# What squares of pair operators can't prove: two C–H σ bonds and one C–N σ bond of methyl isocyanate

Methyl isocyanate (C₂H₃NO, SMILES CN=C=O, with its heavy atoms numbered from the left). Bond lengths in Å: C1–N 1.41; C1–H5, C1–H6 1.09. We keep 6 electrons in 6 localized RHF/6-31G orbitals, and freeze the other 24. Filled in the mean field: 1 = σ(C1–H5), 2 = σ(C1–H6), 3 = σ(C1–N). Empty: 4 = σ*(C1–N), 5 = σ*(C1–H5), 6 = σ*(C1–H6). Only the repulsion integrals that round to at least 20 millihartree in size are kept, and the mean field of the others is included in h.

H = Σ h_pq E_pq + ½ Σ (pq|rs) (E_pq E_rs − δ_qr E_ps), where E_pq = a†_p↑ a_q↑ + a†_p↓ a_q↓. It is defined by these rounded integrals, in units of 10 millihartree, with h_pq = h_qp and (pq|rs) = (qp|rs) = (rs|pq). Any others are zero.
h11 = −298, h22 = −298, h33 = −323, h44 = −231, h55 = −211, h66 = −211, h12 = −15, h13 = −14, h14 = −7, h15 = −35, h16 = −6, h23 = −14, h24 = −7, h25 = −6, h26 = −35, h34 = −23, h35 = −5, h36 = −5, h45 = 5, h46 = 5, h56 = 3
(11|11) = 69, (11|22) = 41, (11|33) = 39, (11|44) = 45, (11|55) = 63, (11|66) = 41, (22|22) = 69, (22|33) = 39, (22|44) = 45, (22|55) = 41, (22|66) = 63, (33|33) = 74, (33|44) = 67, (33|55) = 39, (33|66) = 39, (44|44) = 67, (44|55) = 45, (44|66) = 45, (55|55) = 63, (55|66) = 42, (66|66) = 63
(12|12) = 2, (14|14) = 3, (15|15) = 16, (16|16) = 2, (24|24) = 3, (25|25) = 2, (26|26) = 16, (34|34) = 16, (45|45) = 3, (46|46) = 3, (56|56) = 2
(11|12) = 2, (11|13) = 2, (11|25) = 3, (11|26) = 10, (11|34) = 8, (11|35) = 2, (11|46) = −3, (22|12) = 2, (22|15) = 10, (22|16) = 3, (22|23) = 2, (22|34) = 8, (22|36) = 2, (22|45) = −3, (33|13) = 2, (33|14) = 4, (33|15) = 9, (33|23) = 2, (33|24) = 4, (33|26) = 9, (33|34) = −8, (33|56) = −2, (44|14) = 2, (44|15) = 11, (44|24) = 2, (44|26) = 11, (44|56) = −2, (55|25) = 2, (55|26) = 10, (55|34) = 8, (55|35) = 2, (55|46) = −2, (66|15) = 10, (66|16) = 2, (66|34) = 8, (66|36) = 2, (66|45) = −2
(12|16) = 2, (12|25) = 2, (12|56) = 2, (13|14) = 2, (14|45) = 2, (15|26) = 4, (15|34) = 4, (16|25) = 2, (16|56) = 2, (23|24) = 2, (24|46) = 2, (25|56) = 2, (26|34) = 4, (35|45) = 2, (36|46) = 2

Proved bounds are rounded outwards, and gaps and percentages come from the printed numbers. Means, estimates and other approximate numbers below are rounded one at a time, so a list of them can miss its exact total in the last digit, and one that shows as zero may just be small.

A lower bound L on the lowest energy E of 6 electrons is proved by writing H − L as a sum of squares |A|² = A†A, plus terms that vanish for 6 electrons. Suppose that each A is a linear combination of annihilators and products of two annihilators, or is the adjoint of one. These are the D and Q conditions on the two-electron density matrix. How high can L be? It can't exceed the mean of H under any linear rule for taking means that gives 1 the mean 1, those vanishing terms the mean 0, and each such square a nonnegative mean, even if no state has those means. The aim is to build such a rule by hand, with as low an energy as possible, and then to find a square of another type that rules it out.

## How pairs couple

The mean-field determinant Φ = |222000⟩ has the energy −2·298 − 2·298 − 2·323 + 69 + 69 + 74 + 4·41 + 4·39 + 4·39 − 2·2 = −1154. Let P_pp = a_p↓ a_p↑ and P_pq = a_q↓ a_p↑ + a_p↓ a_q↑ remove singlet pairs, and let R_pq = (√2 a_q↑ a_p↑, a_q↓ a_p↑ + a_q↑ a_p↓, √2 a_q↓ a_p↓) remove a triplet pair. Write P12 for P_pq with p = 1 and q = 2, and so on. Each of these operators with p ≠ q is √2 times a normalized one.

H moves a normalized pair from the filled orbitals i, j to the empty orbitals a, b with the amplitude (ia|jb) + (ib|ja) for a singlet and (ia|jb) − (ib|ja) for a triplet, except that each doubly occupied orbital brings a factor 1/√2. Where that factor occurs once, we use 0.7, which keeps the numbers rational and just shrinks that excitation by 1%.

| singlet from | to 44 | to 45 | to 46 | to 55 | to 56 | to 66 |
| --- | --- | --- | --- | --- | --- | --- |
| 11 | 3 | 0 | 0 | 16 | 0 | 2 |
| 12 | 0 | 0 | 0 | 0 | 6 | 0 |
| 13 | 0 | 4 | 0 | 0 | 0 | 0 |
| 22 | 3 | 0 | 0 | 2 | 0 | 16 |
| 23 | 0 | 0 | 4 | 0 | 0 | 0 |
| 33 | 16 | 0 | 0 | 0 | 0 | 0 |

| triplet from | to 45 | to 46 | to 56 |
| --- | --- | --- | --- |
| 12 | 0 | 0 | 2 |
| 13 | −4 | 0 | 0 |
| 23 | 0 | −4 | 0 |

## A density matrix that no state has

In a real state, each excitation with the amplitude t has to be paid for with a probability t² of being excited. But pair operators can't tell whether several excitations share the same probability. Choose some filled orbitals and as many empty ones, and let Ω be Φ with all the electrons of the first moved into the second. Match the pairs in the first set one-to-one with those in the second, singlets with singlets and triplets with triplets, and let χ be the sum of those pair excitations of Φ, each with the sign that lowers the energy. Then take means with
ρ = (|Φ⟩⟨Φ| + t |χ⟩⟨Φ| + t |Φ⟩⟨χ| + t² |Ω⟩⟨Ω|)/(1 + t²).
With two or more orbitals in each set, this isn't a positive operator. But if A removes two electrons, with the vectors of coefficients x on the chosen filled pairs and y on the chosen empty ones, then |AΦ| ≥ |x|, |AΩ| ≥ |y| and |⟨Aχ|AΦ⟩| ≤ |x||y|. So the mean of |A|² is at least (|x| − t|y|)²/(1 + t²) ≥ 0. The same holds if A adds two, with x and y exchanged, and operators that add or remove one electron don't see χ at all. With v = −⟨χ|H|Φ⟩, which is the sum of the sizes of the matched amplitudes with each triplet counted three times, and Δ for the energy of Ω above Φ, the mean of H lies (2tv − t²Δ)/(1 + t²) below that in Φ. The best t makes this √(Δ²/4 + v²) − Δ/2. Of the choices that empty just one orbital, the table has only the main ones.

| emptied | filled | v for the best matching | Δ | lowering |
| --- | --- | --- | --- | --- |
| 1 | 5 | 16 | 168 | 1.51 |
| 2 | 6 | 16 | 168 | 1.51 |
| 3 | 4 | 16 | 213 | 1.20 |
| 12 | 45 | 16 + 3 = 19 | 394 | 0.91 |
| 12 | 46 | 3 + 16 = 19 | 394 | 0.91 |
| 12 | 56 | 16 + 6 + 16 + 3·2 = 44 | 340 | 5.60 |
| 13 | 45 | 16 + 4 + 16 + 3·4 = 48 | 381 | 5.95 |
| 13 | 46 | 2 + 16 = 18 | 441 | 0.73 |
| 13 | 56 | 16 | 453 | 0.56 |
| 23 | 45 | 2 + 16 = 18 | 441 | 0.73 |
| 23 | 46 | 16 + 4 + 16 + 3·4 = 48 | 381 | 5.95 |
| 23 | 56 | 16 | 453 | 0.56 |
| 123 | 456 | 16 + 6 + 4 + 16 + 4 + 16 + 3·2 + 3·4 + 3·4 = 92 | 553 | 14.90 |

The best choice has Ω = |000222⟩ and
χ = (−P55†P11 − 0.5 P56†P12 − 0.5 P45†P13 − P66†P22 − 0.5 P46†P23 − P44†P33 − 0.5 R56†·R12 + 0.5 R45†·R13 + 0.5 R46†·R23) Φ.
The best t is the unrounded lowering divided by v, so take t = 0.16. The mean of H is then −1154 − 15.2832/1.0256 ≤ −1168.90, and no proof from these squares can give a higher L.

For comparison, diagonalizing gives E ≈ −1159.35, and solving the semidefinite program shows that the best such proof gives L ≈ −1170.84 (both computed, not proved). So the true correlation energy is about 5.35, these squares allow 16.84, and ρ accounts for 83% of the difference.

## Looking for a square that it makes negative

The flaw in ρ is that one rare event, Ω, supports many excitations at once. An operator that undoes one electron's excitation can see that, because it meets every pair excitation that this electron is part of. So try squares of A + Σ c B, where A is E_ia, or the spin vector S_ia = ½ a_i† σ a_a with σ the Pauli matrices, and each B is an excitation E_bj or S_bj. Here i and j are among the orbitals that Ω empties, and a and b among those that it fills. Leaving out the factor 1/(1 + t²), the mean of |E_ia|² is 2t², from Ω, that of |E_bj|² is 2, from Φ, and that of E_ia†E_bj is t m, where m = ⟨χ|E_ai E_bj|Φ⟩. Different B have no cross terms. The best coefficients are therefore c = −t m/2, and leave (2 − Σ m²/2) t². For spin vectors, with m = ⟨χ|S_ai·S_bj|Φ⟩, each 2 becomes 1.5.

| A | m | lowest mean, divided by t² |
| --- | --- | --- |
| E15 | −2 with E51, −4 with E62, −4 with E43 | −16.00 |
| E26 | −4 with E51, −2 with E62, −4 with E43 | −16.00 |
| E34 | −4 with E51, −4 with E62, −2 with E43 | −16.00 |

The lowest mean is exactly zero for the other choices of A, which are E14, E16, E24, E25, E35, E36, S14, S15, S16, S24, S25, S26, S34, S35 and S36.

So ρ fails the G condition. Take the square |E15 + 0.16 E51 + 0.32 E62 + 0.32 E43|². Its values in Φ, between Φ and χ, and in Ω are 0.4608, −2.88 and 2, so its mean is
(0.4608 − 5.76 t + 2 t²)/(1 + t²) ≈ −0.40.
A square can't have a negative mean in any state, so no state, pure or mixed, has the one- and two-electron density matrices of ρ.

## What such squares add to the proof

A square can raise L only if it is negative under every rule that reaches L, and it stays useful in a tight proof only if it is nearly zero in the true ground state. These can pull apart, so beside each of the most negative ones, up to five in all, try the same operators with the coefficients that make it smallest in the ground state. The last column is the rise in the best L when that one square is allowed too (computed, not proved).

| operator to square | mean with ρ | mean in the ground state | rise in L |
| --- | --- | --- | --- |
| E15 + 0.16 E51 + 0.32 E62 + 0.32 E43 | −0.399 | 0.355 | 0.85 |
| E15 + 0.09 E51 + 0.02 E62 + 0.03 E43 | −0.050 | 0.001 | 2.10 |
| E26 + 0.32 E51 + 0.16 E62 + 0.32 E43 | −0.399 | 0.355 | 0.85 |
| E26 + 0.02 E51 + 0.09 E62 + 0.03 E43 | −0.050 | 0.001 | 2.10 |
| E34 + 0.32 E51 + 0.32 E62 + 0.16 E43 | −0.399 | 0.355 | 1.37 |
| E34 + 0.03 E51 + 0.03 E62 + 0.07 E43 | −0.056 | 0.004 | 1.53 |

## Result

It is proved that squares of pair operators alone can't give a bound above −1168.90 for this Hamiltonian, which is about 96 millihartree below the computed E. With all the squares in the last table they would give about −1165.32, and with every square of a one-electron operator (the full G condition) about −1159.64.

# The same method for 6 electrons in 6 orbitals of methyl isocyanate with its C1–N bond stretched to 1.90 Å

Methyl isocyanate (C₂H₃NO, SMILES CN=C=O, with its heavy atoms numbered from the left), with its C1–N bond stretched from 1.41 to 1.90 Å. Bond lengths in Å: N–C3 1.19; C1–H5, C1–H6 1.09. We keep 6 electrons in 6 localized RHF/6-31G orbitals, and freeze the other 24. Filled in the mean field: 1 = σ(C1–H5), 2 = σ(C1–H6), 3 = σ(C1–N–C3). Empty: 4 = σ*(C1–N), 5 = σ*(C1–H5), 6 = σ*(C1–H6). Only the repulsion integrals that round to at least 20 millihartree in size are kept, and the mean field of the others is included in h.

H = Σ h_pq E_pq + ½ Σ (pq|rs) (E_pq E_rs − δ_qr E_ps), where E_pq = a†_p↑ a_q↑ + a†_p↓ a_q↓. It is defined by these rounded integrals, in units of 10 millihartree, with h_pq = h_qp and (pq|rs) = (qp|rs) = (rs|pq). Any others are zero.
h11 = −285, h22 = −285, h33 = −229, h44 = −234, h55 = −194, h66 = −194, h12 = −16, h13 = −7, h14 = −5, h15 = −27, h16 = −6, h23 = −7, h24 = −5, h25 = −6, h26 = −27, h34 = −24, h35 = −5, h36 = −5, h45 = −2, h46 = −2, h56 = −2
(11|11) = 70, (11|22) = 42, (11|33) = 29, (11|44) = 44, (11|55) = 64, (11|66) = 41, (22|22) = 70, (22|33) = 29, (22|44) = 44, (22|55) = 41, (22|66) = 64, (33|33) = 54, (33|44) = 47, (33|55) = 29, (33|66) = 29, (44|44) = 58, (44|55) = 43, (44|66) = 43, (55|55) = 64, (55|66) = 40, (66|66) = 64
(12|12) = 2, (14|14) = 3, (15|15) = 16, (16|16) = 2, (24|24) = 3, (25|25) = 2, (26|26) = 16, (34|34) = 11, (45|45) = 2, (46|46) = 2, (56|56) = 2
(11|12) = 2, (11|25) = 3, (11|26) = 10, (11|34) = 9, (11|35) = 2, (11|46) = −3, (22|12) = 2, (22|15) = 10, (22|16) = 3, (22|34) = 9, (22|36) = 2, (22|45) = −3, (33|13) = 2, (33|14) = 3, (33|15) = 5, (33|23) = 2, (33|24) = 3, (33|26) = 5, (33|34) = −9, (33|45) = 2, (33|46) = 2, (44|13) = 2, (44|14) = 2, (44|15) = 11, (44|23) = 2, (44|24) = 2, (44|26) = 11, (44|34) = 4, (44|56) = −2, (55|15) = −2, (55|25) = 2, (55|26) = 10, (55|34) = 9, (55|35) = 2, (55|46) = −2, (66|15) = 10, (66|16) = 2, (66|26) = −2, (66|34) = 9, (66|36) = 2, (66|45) = −2
(12|16) = 2, (12|25) = 2, (13|14) = 2, (14|45) = 2, (15|26) = 4, (15|34) = 3, (16|56) = 2, (23|24) = 2, (24|46) = 2, (25|56) = 2, (26|34) = 3

A lower bound L on the lowest energy E of 6 electrons is proved by writing H − L as a sum of squares |A|² = A†A, plus terms that vanish for 6 electrons. Suppose that each A is a linear combination of annihilators and products of two annihilators, or is the adjoint of one.

## How pairs couple

The mean-field determinant Φ = |222000⟩ has the energy −2·285 − 2·285 − 2·229 + 70 + 70 + 54 + 4·42 + 4·29 + 4·29 − 2·2 = −1008.

| singlet from | to 44 | to 45 | to 46 | to 55 | to 56 | to 66 |
| --- | --- | --- | --- | --- | --- | --- |
| 11 | 3 | 0 | 0 | 16 | 0 | 2 |
| 12 | 0 | 0 | 0 | 0 | 4 | 0 |
| 13 | 0 | 3 | 0 | 0 | 0 | 0 |
| 22 | 3 | 0 | 0 | 2 | 0 | 16 |
| 23 | 0 | 0 | 3 | 0 | 0 | 0 |
| 33 | 11 | 0 | 0 | 0 | 0 | 0 |

| triplet from | to 45 | to 46 | to 56 |
| --- | --- | --- | --- |
| 12 | 0 | 0 | 4 |
| 13 | −3 | 0 | 0 |
| 23 | 0 | −3 | 0 |

## A density matrix that no state has

Of the choices that empty just one orbital, the table has only the main ones.

| emptied | filled | v for the best matching | Δ | lowering |
| --- | --- | --- | --- | --- |
| 1 | 5 | 16 | 172 | 1.48 |
| 2 | 6 | 16 | 172 | 1.48 |
| 3 | 4 | 11 | 102 | 1.17 |
| 12 | 45 | 16 + 3 = 19 | 320 | 1.12 |
| 12 | 46 | 3 + 16 = 19 | 320 | 1.12 |
| 12 | 56 | 16 + 4 + 16 + 3·4 = 48 | 344 | 6.57 |
| 13 | 45 | 16 + 3 + 11 + 3·3 = 39 | 272 | 5.48 |
| 13 | 46 | 2 + 11 = 13 | 336 | 0.50 |
| 13 | 56 | 16 | 400 | 0.64 |
| 23 | 45 | 2 + 11 = 13 | 336 | 0.50 |
| 23 | 46 | 16 + 3 + 11 + 3·3 = 39 | 272 | 5.48 |
| 23 | 56 | 16 | 400 | 0.64 |
| 123 | 456 | 16 + 4 + 3 + 16 + 3 + 11 + 3·4 + 3·3 + 3·3 = 83 | 442 | 15.07 |

The best choice has Ω = |000222⟩ and
χ = (−P55†P11 − 0.5 P56†P12 − 0.5 P45†P13 − P66†P22 − 0.5 P46†P23 − P44†P33 − 0.5 R56†·R12 + 0.5 R45†·R13 + 0.5 R46†·R23) Φ.
The best t is the unrounded lowering divided by v, so take t = 0.18. The mean of H is then −1008 − 15.5592/1.0324 ≤ −1023.07, and no proof from these squares can give a higher L.

For comparison, diagonalizing gives E ≈ −1013.31, and solving the semidefinite program shows that the best such proof gives L ≈ −1025.49 (both computed, not proved). So the true correlation energy is about 5.31, these squares allow 17.49, and ρ accounts for 80% of the difference.

## Looking for a square that it makes negative

| A | m | lowest mean, divided by t² |
| --- | --- | --- |
| E15 | −2 with E51, −4 with E62, −4 with E43 | −16.00 |
| E26 | −4 with E51, −2 with E62, −4 with E43 | −16.00 |
| E34 | −4 with E51, −4 with E62, −2 with E43 | −16.00 |

The lowest mean is exactly zero for the other choices of A, which are E14, E16, E24, E25, E35, E36, S14, S15, S16, S24, S25, S26, S34, S35 and S36.

So ρ fails the G condition. Take the square |E15 + 0.18 E51 + 0.36 E62 + 0.36 E43|². Its values in Φ, between Φ and χ, and in Ω are 0.5832, −3.24 and 2, so its mean is
(0.5832 − 6.48 t + 2 t²)/(1 + t²) ≈ −0.50.
A square can't have a negative mean in any state, so no state, pure or mixed, has the one- and two-electron density matrices of ρ.

## What such squares add to the proof

The last column is the rise in the best L when that one square is allowed too (computed, not proved).

| operator to square | mean with ρ | mean in the ground state | rise in L |
| --- | --- | --- | --- |
| E15 + 0.18 E51 + 0.36 E62 + 0.36 E43 | −0.502 | 0.449 | 2.03 |
| E15 + 0.09 E51 + 0.03 E62 + 0.03 E43 | −0.065 | 0.001 | 2.26 |
| E26 + 0.36 E51 + 0.18 E62 + 0.36 E43 | −0.502 | 0.449 | 2.03 |
| E26 + 0.03 E51 + 0.09 E62 + 0.03 E43 | −0.065 | 0.001 | 2.26 |
| E34 + 0.36 E51 + 0.36 E62 + 0.18 E43 | −0.502 | 0.452 | 1.47 |
| E34 + 0.03 E51 + 0.03 E62 + 0.12 E43 | −0.073 | 0.013 | 0.07 |

## Result

It is proved that squares of pair operators alone can't give a bound above −1023.07 for this Hamiltonian, which is about 98 millihartree below the computed E. With all the squares in the last table they would give about −1019.82, and with every square of a one-electron operator (the full G condition) about −1013.62.

# The same method for 6 electrons in 6 orbitals of methyl isocyanate with its C1–N bond stretched to 2.70 Å

Methyl isocyanate (C₂H₃NO, SMILES CN=C=O, with its heavy atoms numbered from the left), with its C1–N bond stretched from 1.41 to 2.70 Å. Bond lengths in Å: N–C3 1.19; C1–H5, C1–H6 1.09. We keep 6 electrons in 6 localized RHF/6-31G orbitals, and freeze the other 24. Filled in the mean field: 1 = σ(C1–H5), 2 = σ(C1–H6), 3 = π(N–C3). Empty: 4 = σ*(C1–N), 5 = σ*(C1–H5), 6 = σ*(C1–H6). Only the repulsion integrals that round to at least 20 millihartree in size are kept, and the mean field of the others is included in h.

H = Σ h_pq E_pq + ½ Σ (pq|rs) (E_pq E_rs − δ_qr E_ps), where E_pq = a†_p↑ a_q↑ + a†_p↓ a_q↓. It is defined by these rounded integrals, in units of 10 millihartree, with h_pq = h_qp and (pq|rs) = (qp|rs) = (rs|pq). Any others are zero.
h11 = −275, h22 = −275, h33 = −170, h44 = −226, h55 = −183, h66 = −183, h12 = −16, h13 = −1, h15 = −22, h16 = −6, h23 = −1, h25 = −6, h26 = −22, h34 = −27, h35 = −4, h36 = −4, h45 = −1, h46 = −1, h56 = −2
(11|11) = 70, (11|22) = 42, (11|33) = 20, (11|44) = 45, (11|55) = 64, (11|66) = 41, (22|22) = 70, (22|33) = 20, (22|44) = 45, (22|55) = 41, (22|66) = 64, (33|33) = 47, (33|44) = 30, (33|55) = 20, (33|66) = 20, (44|44) = 53, (44|55) = 43, (44|66) = 43, (55|55) = 64, (55|66) = 39, (66|66) = 64
(12|12) = 2, (14|14) = 4, (15|15) = 16, (16|16) = 2, (24|24) = 4, (25|25) = 2, (26|26) = 16, (34|34) = 7, (45|45) = 2, (46|46) = 2, (56|56) = 2
(11|12) = 2, (11|25) = 3, (11|26) = 10, (11|34) = 9, (11|35) = 2, (11|46) = −2, (22|12) = 2, (22|15) = 10, (22|16) = 3, (22|34) = 9, (22|36) = 2, (22|45) = −2, (33|15) = 2, (33|26) = 2, (33|34) = −9, (44|15) = 10, (44|26) = 10, (44|34) = 7, (55|15) = −3, (55|25) = 2, (55|26) = 9, (55|34) = 8, (55|35) = 2, (55|46) = −2, (66|15) = 9, (66|16) = 2, (66|26) = −3, (66|34) = 8, (66|36) = 2, (66|45) = −2
(12|16) = 2, (12|25) = 2, (14|24) = 2, (14|45) = 3, (15|26) = 4, (15|34) = 3, (16|56) = 2, (24|46) = 3, (25|56) = 2, (26|34) = 3

A lower bound L on the lowest energy E of 6 electrons is proved by writing H − L as a sum of squares |A|² = A†A, plus terms that vanish for 6 electrons. Suppose that each A is a linear combination of annihilators and products of two annihilators, or is the adjoint of one.

## How pairs couple

The mean-field determinant Φ = |222000⟩ has the energy −2·275 − 2·275 − 2·170 + 70 + 70 + 47 + 4·42 + 4·20 + 4·20 − 2·2 = −929.

| singlet from | to 44 | to 45 | to 46 | to 55 | to 56 | to 66 |
| --- | --- | --- | --- | --- | --- | --- |
| 11 | 4 | 0 | 0 | 16 | 0 | 2 |
| 12 | 2.8 | 0 | 0 | 0 | 4 | 0 |
| 13 | 0 | 3 | 0 | 0 | 0 | 0 |
| 22 | 4 | 0 | 0 | 2 | 0 | 16 |
| 23 | 0 | 0 | 3 | 0 | 0 | 0 |
| 33 | 7 | 0 | 0 | 0 | 0 | 0 |

| triplet from | to 45 | to 46 | to 56 |
| --- | --- | --- | --- |
| 12 | 0 | 0 | 4 |
| 13 | −3 | 0 | 0 |
| 23 | 0 | −3 | 0 |

## A density matrix that no state has

Of the choices that empty just one orbital, the table has only the main ones.

| emptied | filled | v for the best matching | Δ | lowering |
| --- | --- | --- | --- | --- |
| 1 | 5 | 16 | 174 | 1.46 |
| 2 | 6 | 16 | 174 | 1.46 |
| 3 | 4 | 7 | 78 | 0.62 |
| 12 | 45 | 16 + 4 = 20 | 289 | 1.38 |
| 12 | 46 | 4 + 16 = 20 | 289 | 1.38 |
| 12 | 56 | 16 + 4 + 16 + 3·4 = 48 | 344 | 6.57 |
| 13 | 45 | 16 + 3 + 7 + 3·3 = 35 | 248 | 4.84 |
| 13 | 46 | 2 + 7 = 9 | 312 | 0.26 |
| 13 | 56 | 16 | 381 | 0.67 |
| 23 | 45 | 2 + 7 = 9 | 312 | 0.26 |
| 23 | 46 | 16 + 3 + 7 + 3·3 = 35 | 248 | 4.84 |
| 23 | 56 | 16 | 381 | 0.67 |
| 123 | 456 | 16 + 4 + 3 + 16 + 3 + 7 + 3·4 + 3·3 + 3·3 = 79 | 414 | 14.56 |

The best choice has Ω = |000222⟩ and
χ = (−P55†P11 − 0.5 P56†P12 − 0.5 P45†P13 − P66†P22 − 0.5 P46†P23 − P44†P33 − 0.5 R56†·R12 + 0.5 R45†·R13 + 0.5 R46†·R23) Φ.
The best t is the unrounded lowering divided by v, so take t = 0.18. The mean of H is then −929 − 15.0264/1.0324 ≤ −943.55, and no proof from these squares can give a higher L.

For comparison, diagonalizing gives E ≈ −933.86, and solving the semidefinite program shows that the best such proof gives L ≈ −948.08 (both computed, not proved). So the true correlation energy is about 4.86, these squares allow 19.08, and ρ accounts for 68% of the difference.

## Looking for a square that it makes negative

| A | m | lowest mean, divided by t² |
| --- | --- | --- |
| E15 | −2 with E51, −4 with E62, −4 with E43 | −16.00 |
| E26 | −4 with E51, −2 with E62, −4 with E43 | −16.00 |
| E34 | −4 with E51, −4 with E62, −2 with E43 | −16.00 |

The lowest mean is exactly zero for the other choices of A, which are E14, E16, E24, E25, E35, E36, S14, S15, S16, S24, S25, S26, S34, S35 and S36.

So ρ fails the G condition. Take the square |E15 + 0.18 E51 + 0.36 E62 + 0.36 E43|². Its values in Φ, between Φ and χ, and in Ω are 0.5832, −3.24 and 2, so its mean is
(0.5832 − 6.48 t + 2 t²)/(1 + t²) ≈ −0.50.
A square can't have a negative mean in any state, so no state, pure or mixed, has the one- and two-electron density matrices of ρ.

## What such squares add to the proof

The last column is the rise in the best L when that one square is allowed too (computed, not proved).

| operator to square | mean with ρ | mean in the ground state | rise in L |
| --- | --- | --- | --- |
| E15 + 0.18 E51 + 0.36 E62 + 0.36 E43 | −0.502 | 0.438 | 2.32 |
| E15 + 0.09 E51 + 0.03 E62 + 0.04 E43 | −0.077 | 0.001 | 0.94 |
| E26 + 0.36 E51 + 0.18 E62 + 0.36 E43 | −0.502 | 0.438 | 2.32 |
| E26 + 0.03 E51 + 0.09 E62 + 0.04 E43 | −0.077 | 0.001 | 0.94 |
| E34 + 0.36 E51 + 0.36 E62 + 0.18 E43 | −0.502 | 0.453 | 0.46 |
| E34 + 0.04 E51 + 0.04 E62 + 0.13 E43 | −0.101 | 0.040 | 0.00 |

## Result

It is proved that squares of pair operators alone can't give a bound above −943.55 for this Hamiltonian, which is about 97 millihartree below the computed E. With all the squares in the last table they would give about −944.60, and with every square of a one-electron operator (the full G condition) about −934.33.